Sturmian bounds for LiHe₂H₈¹⁴⁺ as a centred octagonal bipyramid

Nucleus 1 (charge 3) is at (0,0,0); nuclei 2–9 (charge 1) are at height z = 0, 1 from the z axis, at azimuths 0°, 45°, …, 315°; nucleus 10 (charge 2) is at (0,0,0.8); nucleus 11 (charge 2) is at (0,0,−0.8). They are held fixed. An electron in ℝ³, at distances r₁, …, r₁₁ from them, has H = −½Δ − 3/r₁ − 1/r₂ − … − 1/r₉ − 2/r₁₀ − 2/r₁₁ in atomic units. We enclose its ground energy E.

Bounds are rounded outwards (lower ones down, upper ones up), and the ratios Mv/v up for E's lower bound and down for its upper one. Gaps and percentages of −E come from the printed bounds.

The point group D₈h makes the sites within {2–9} and {10,11} equivalent. The table gives the distances Rᵢⱼ, the potential of the other charges Zⱼ, and ⟨H⟩ (rounded up) in each nucleus's own 1s orbital. Distances, overlaps and matrices are shown rounded, but used unrounded.
site | to 1 | to 2–9 | to 10,11 | Σ Zⱼ/Rᵢⱼ | 1s energy
1 | – | 1 (×8) | 0.8 (×2) | 13.0 | −17.2
2 | 1 | 0.765 (×2), 1.41 (×2), 1.85 (×2), 2 | 1.28 (×2) | 11.7 | −9.56
10 | 0.8 | 1.28 (×8) | 1.6 | 11.2 | −12.7
Site 1 gives E ≤ −17.2, and merging all 15 units of charge gives E ≥ −112.5.

In the inner product of −½Δ + k²/2, k/rᵢ = Σₙ Pᵢₙ/n, where Pᵢₙ projects on the n² Sturmians of shell n about site i (hydrogen orbitals, all with exponent k). So H ≥ −k²/2 exactly when K = Σ ZᵢPᵢₙ/n is at most k (Birman–Schwinger). Past shell N, replacing 1/n by 1/(N+1) raises K and gives a lower bound on E, while replacing it by 0 gives an upper bound. As Σₙ Pᵢₙ = 1, either leaves a finite matrix.

For N = 1, K ≤ 7.5 + ½Σ ZᵢPᵢ₁, and that sum's nonzero eigenvalues are those of Mᵢⱼ = S(Rᵢⱼ)Zⱼ, with the overlap S(R) = (1+kR)e^(−kR). For a positive v, the top one lies between the least and greatest (Mv)ᵢ/vᵢ (Collatz–Wielandt). At k = 9.1, S(0.765) = 0.0075, S(0.8) = 0.0057, S(1) = 0.0011 and the rest are under 0.0005. With v = 1 the greatest ratio is 3.032. So K ≤ 7.5 + 3.032/2 ≤ 9.1, and E ≥ −41.405.
For the upper bound, K ≥ Σ ZᵢPᵢ₁. At k = 3.6, S(0.765) = 0.239, S(0.8) = 0.218, S(1) = 0.126, S(1.28) = 0.056, S(1.41) = 0.037, S(1.6) = 0.021, S(1.85) = 0.0099 and S(2) = 0.0061. Here are M, with its columns summed over equivalent sites, and a v:
M | 1 | 2–9 | 10,11 | v | Mv/v
1 | 3 | 1.006 | 0.871 | 9 | 3.610
2 | 0.377 | 1.578 | 0.223 | 2 | 3.721
10 | 0.653 | 0.447 | 2.043 | 4 | 3.736
So K reaches 3.610 ≥ 3.6, and E ≤ −6.48.

More shells, with k tuned, give these bounds in interval arithmetic. Only functions invariant under D₈h are needed, as the ground state is positive.
N | functions | tail 15/(N+1) | lower | upper | gap/(−E) | time
1 | 3 | 15/2 | −40.6 | −6.5 | 196% | 20 ms
2 | 8 | 5 | −24.7 | −9.8 | 86% | 30 ms
3 | 17 | 15/4 | −19.3 | −13.1 | 36% | 20 ms
4 | 29 | 3 | −18.0 | −15.6 | 14% | 20 ms
6 | 67 | 15/7 | −17.56 | −17.19 | 2.1% | 30 ms
8 | 126 | 5/3 | −17.48 | −17.31 | 0.98% | 40 ms
12 | 339 | 15/13 | −17.432 | −17.379 | 0.30% | 0.2 s
16 | 708 | 15/17 | −17.421 | −17.397 | 0.14% | 0.6 s
20 | 1281 | 5/7 | −17.417 | −17.403 | 0.080% | 2.1 s
From N = 12 to 20 the gap falls like N^−2.6. The upper bound passes site 1's −17.2 by N = 8. An uncertified Ritz calculation in 500 Gaussians gives −17.411.

A cut only misprices the weight beyond it. Here, uncertified, are the N = 20 trial state's weights ⟨Pᵢₙ⟩ in percent, the Gaussians' ⟨1/rᵢ⟩ = −∂E/∂Zᵢ, and the same derivative of the N = 2 lower bound.
site | n=1 | 2 | 3 | 4 | 5 | 6 | n>6 | ⟨1/rᵢ⟩ | at N=2
1 | 66.9 | 27.4 | 5.0 | 0.3 | 0.3 | <0.1 | 0.1 | 3.14 | 6.82
2 | 0.7 | 5.7 | 21.4 | 36.2 | 23.9 | 5.4 | 6.7 | 0.992 | 2.29
10 | 4.1 | 15.4 | 33.7 | 31.3 | 9.4 | 2.1 | 4.0 | 1.27 | 2.33
So ⟨−½Δ⟩ ≈ −17.41 + 3×3.14 + 8×0.992 + 4×1.27 ≈ 5.0. Cutting only some sites from 16 shells to 2 drops the lower bound from −17.43 to −21.50 for {2–9} (23% of −E), −18.37 for {10,11} (5.4%) and −17.44 for {1} (0.057%).

Taking one nucleus away, with the others fixed, releases its repulsion less the rise in E:
removed | N | new E | repulsion lost | net energy released
1 | 16 | [−10.7569, −10.7518] | 39 | [32.334, 32.354]
2 | 9 | [−16.48, −16.36] | [11.733, 11.734] | [10.67, 10.82]
10 | 15 | [−15.071, −15.043] | [22.493, 22.494] | [20.119, 20.162]
Losing nucleus 1 provably releases most among these.